A lower bound from overlapping impurity models for a C₁₆H₁₂ hydrocarbon with three hexagons in the Hubbard model

The molecule is C₁₆H₁₂, with the SMILES C=C1C=CC=C2C=CC3=CC=CC(=C)C3=C12. Its 16 carbons, numbered in that order, have one π orbital each, and the 18 bonds are 1–2–…–14, 15–16, 2–16, 6–16, 9–15 and 13–15. The Hamiltonian is H = −t Σ hᵢⱼ + U Σ nᵢ↑nᵢ↓, where hᵢⱼ = Σσ (c†ᵢσ cⱼσ + h.c.) hops along a bond. Here t = 1 and U = 2, so energies are in units of t.

We bound E₀, the lowest energy of this finite lattice model with 16 π electrons, by writing H as small impurity models plus free electrons.

Bounds are rounded outwards (lower ones down, upper ones up). Gaps and their percentages come from the printed numbers.

The Hückel levels are ±2.487, ±2.032, ±1.644, ±1.339, ±1.329, ±0.930, ±0.743 and ±0.098, so 16 free electrons close a shell below a gap of 0.196. The best determinant found, which breaks spin symmetry with |n↑ − n↓| up to 0.71, gives −13.550 and a matrix-product state of bond dimension 320 gives E₀ ≤ −14.453. The difference, 0.903, serves as the correlation energy.

Let P be the spin-summed density matrix of free electrons at a temperature τ. For τ = 0.5, the best of seven tried for single atoms, the chemical potential is 0.00 and the occupations, each rounded from its full value, are 1.99, 1.97, 1.93, 1.87 (×2), 1.73, 1.63, 1.10, 0.90, 0.37, 0.27, 0.13 (×2), 0.07, 0.03 and 0.01. In P, atom i is tied to just one other orbital, its bath fᵢ ∝ Σ Pᵢⱼcⱼ over j ≠ i. Since 2n↑n↓ = (n − 1)² + (n − 1), we take from H, for each atom, the two-orbital piece (nᵢ − 1)² − vΣσ(c†ᵢσfᵢσ + h.c.), with fᵢ normalized. What remains has no interaction, and the lowest energies of all the parts add up to a lower bound, although the fᵢ overlap. A piece's lowest energy is 0.5 − √(0.25 + 4v²). Below, fᵢ is row i of 100P, rounded and without its smallest entries, for the first of the equivalent atoms; v is tuned; and the slack is the piece's mean in the symmetry-averaged trial state less its bound.

atoms | fᵢ ∝ | v | energy ≥ | slack
1, 14 | 58c₂ − 8c₄ − 8c₁₅ − 5c₆ + 3c₈ | 0.33 | −0.3281 | 0.131
2, 13 | 58c₁ + 50c₃ + 45c₁₆ − 14c₅ − 5c₁₃ − 4c₉ − 3c₇ | 0.71 | −1.0055 | 0.060
3, 12 | 58c₄ + 50c₂ − 14c₆ − 5c₁₅ + 4c₈ | 0.48 | −0.5825 | 0.099
4, 11 | 58c₃ + 58c₅ − 14c₁₆ − 8c₁ − 7c₇ + 4c₉ | 0.56 | −0.7266 | 0.047
5, 10 | 58c₄ + 51c₆ − 14c₂ − 8c₈ − 3c₁₅ | 0.4 | −0.4434 | 0.100
6, 9 | 51c₅ + 50c₇ + 48c₁₆ − 14c₃ − 12c₉ − 5c₁ + 4c₁₁ − 4c₁₃ | 0.59 | −0.7816 | 0.062
7, 8 | 60c₈ + 50c₆ − 14c₁₅ − 8c₁₀ − 7c₄ + 4c₁₂ − 3c₂ + 3c₁₄ | 0.45 | −0.5296 | 0.060
15, 16 | 48c₉ + 48c₁₆ + 45c₁₃ − 14c₇ − 14c₁₁ − 8c₁ − 5c₃ − 3c₅ | 0.49 | −0.6002 | 0.084

The 16 pieces add up to at least −9.995. H's one-body matrix less theirs has eigenvalues e = ±1.2522, ±0.7860, ±0.4795, ±0.2722, ±0.1997, ±0.0125, ±0.0030 and ±0.0002, and the remainder is Σ e(n − 1) over those orbitals. With 16 electrons Σ e(n − 1) is at least −6.011, so E₀ ≥ −6.011 − 9.995 = −16.006. The 16 pieces' slacks add up to 1.286, which is 83% of the 1.553 between this and the upper bound. The pieces take so much hopping that the gap at the Fermi level shrinks from 0.196 to almost nothing in the remainder.

With P unrounded, τ sets how far the baths reach. A piece can also be a bond with its baths (orthogonalized to it and each other), any one-body terms and tuned shares of U. Each bound is found and verified in about 0.2 s for atoms and 1.2 s for bonds, and gaps are shares of the correlation energy.

τ | neighbours' share of Σ Pᵢⱼ², i ≠ j | E₀ ≥ from 16 atoms | gap | E₀ ≥ from 18 bonds | gap
0.1 | 88% | −16.483 | 225% | −15.390 | 104%
0.2 | 90% | −16.200 | 193% | −15.286 | 92%
0.3 | 92% | −16.064 | 178% | −15.182 | 81%
0.5 | 95% | −15.996 | 171% | −15.065 | 68%
0.7 | 97% | −16.090 | 181% | −15.048 | 66%
1 | 99% | −16.294 | 204% | −15.090 | 71%
2 | 99.9% | −16.613 | 239% | −15.270 | 90%

At τ = 0.7, the 26 connected triples with their baths (up to six orbitals, 52 s) give E₀ ≥ −14.839, a gap of 43%. Without baths, the bounds and gaps are −21.202 (747%) for atoms, −19.314 (538%) for bonds, −17.210 (305%) for triples and −15.677 (136%) for connected sets of four. At best, −14.839 ≤ E₀ ≤ −14.453. At other U, the best of those temperatures give:

U | best determinant | E₀ ≤ | τ | E₀ ≥ from atoms | gap | τ | E₀ ≥ from bonds | gap
0.5 | −19.201 | −19.282 | 0.1 | −19.655 | 460% | 0.3 | −19.427 | 179%
1 | −17.250 | −17.525 | 0.3 | −18.318 | 288% | 0.3 | −17.842 | 115%
4 | −8.284 | −9.953 | 1 | −12.468 | 151% | 1 | −10.864 | 55%
8 | −4.401 | −5.644 | 2 | −8.108 | 198% | 2 | −6.429 | 63%